Two strictly correlated electrons in a dot of 11 squares

In the continuous plane, the density ρ is constant on unit squares, listed with their lowest corners: A (1,0) 0.1, B (2,0) 0.1, C (3,0) 0.2, D (2,1) 0.2, E (1,2) 0.1, F (2,2) 0.2, G (0,3) 0.1, H (1,3) 0.1, J (3,3) 0.3, K (2,4) 0.2, L (3,4) 0.4. Pairs at distance d repel with w = 1/d. V is the least mean repulsion of any plan, a joint distribution of the 2 positions with density ρ.

Bounds on V are rounded outwards (lower ones down, upper ones up). Gaps come from the printed numbers.

With ∫rρ = (5.4, 5.7) and ∫r²ρ ≈ 37.13, the mean d² of a pair is at most 2(37.13 − 61.65/2) ≈ 12.6, which would need a fixed centre of mass. As w is falling and convex in d², V ≥ 0.281.

A plan on cell centres becomes a continuous one, with the same distances, when all particles slide together across their cells. This one gives V ≤ 0.335:
probability | cells | d² | repulsion, rounded
0.1 | AJ | 13 | 0.277
0.1 | BJ | 10 | 0.316
0.1 | CH | 13 | 0.277
0.1 | CK | 17 | 0.243
0.1 | DK | 9 | 0.333
0.1 | DL | 10 | 0.316
0.1 | EL | 8 | 0.354
0.2 | FL | 5 | 0.447
0.1 | GJ | 9 | 0.333

For a lower bound, take any plan and round each coordinate up or down at random, independently and without bias, to a mesh of spacing h. That adds a variance of h²/6 on average, so if w″ ≤ κ the repulsion rises by at most κh²/6 for each pair and axis, or κh²/3 in all. Lowering 1/d to (3c² − d²)/(2c³) for d < c makes κ = 2/c³. Whatever the plan, each cell's weight goes equally to its corners, giving node occupations m. So for any potential u on the nodes, the rounded plan costs at least the mesh bound, Σmu + min(repulsion − Σu), minimized over all their configurations. For h = 1 and c = 3.1, with an optimal u rounded:
y = 0, x = 1, 2, 3, 4: m = 0.025, 0.05, 0.075, 0.05; u = 0, 0.019, 0.026, 0.019
y = 1, x = 1, 2, 3, 4: m = 0.025, 0.1, 0.125, 0.05; u = 0.051, 0.093, 0.104, 0.073
y = 2, x = 1, 2, 3: m = 0.025, 0.125, 0.1; u = 0.093, 0.165, 0.187
y = 3, x = 0, 1, 2, 3, 4: m = 0.025, 0.075, 0.1, 0.125, 0.075; u = 0.049, 0.131, 0.201, 0.218, 0.153
y = 4, x = 0, 1, 2, 3, 4: m = 0.025, 0.05, 0.075, 0.225, 0.175; u = 0.041, 0.115, 0.157, 0.175, 0.137
y = 5, x = 2, 3, 4: m = 0.05, 0.15, 0.1; u = 0.082, 0.098, 0.064
Rounded down, Σmu is 0.2497 and the minimum is 0.0472, with particles at (3, 2) and (2, 5).

Finer meshes, with upper bounds from sliding plans across cells of side h (the best of which stands for V in gap/V), give
h | nodes | c | mesh bound | κh²/3, rounded up | V ≥ | V ≤ | gap/V | time
1 | 24 | 3.1 | 0.296 | 0.023 | 0.273 | 0.335 | 20% | 0.01 s
1/2 | 70 | 2.8 | 0.3094 | 0.0076 | 0.3018 | 0.3206 | 6.0% | 0.02 s
1/3 | 138 | 2.8 | 0.3111 | 0.0034 | 0.3077 | 0.3170 | 3.0% | 0.03 s
1/4 | 228 | 2.7 | 0.3126 | 0.0022 | 0.3104 | 0.3159 | 1.7% | 0.06 s
1/6 | 474 | 2.7 | 0.31307 | 0.00095 | 0.31212 | 0.31509 | 0.94% | 0.2 s
1/8 | 808 | 2.6 | 0.31385 | 0.00060 | 0.31325 | 0.31484 | 0.51% | 0.8 s

Averages over the finest plan (uncertified):
one electron in | its partner's position | distance
A, around (1.5, 0.5) | (3.4, 3.6) | 3.6
B, around (2.5, 0.5) | (3.2, 4.0) | 3.6
C, around (3.5, 0.5) | (2.3, 3.9) | 3.7
D, around (2.5, 1.5) | (3.1, 4.6) | 3.2
E, around (1.5, 2.5) | (3.8, 4.1) | 2.9
F, around (2.5, 2.5) | (3.1, 4.1) | 2.8
G, around (0.5, 3.5) | (3.4, 3.2) | 3.0
H, around (1.5, 3.5) | (3.9, 1.9) | 3.2
J, around (3.5, 3.5) | (1.3, 1.9) | 3.2
K, around (2.5, 4.5) | (3.1, 1.1) | 3.5
L, around (3.5, 4.5) | (2.3, 1.8) | 3.1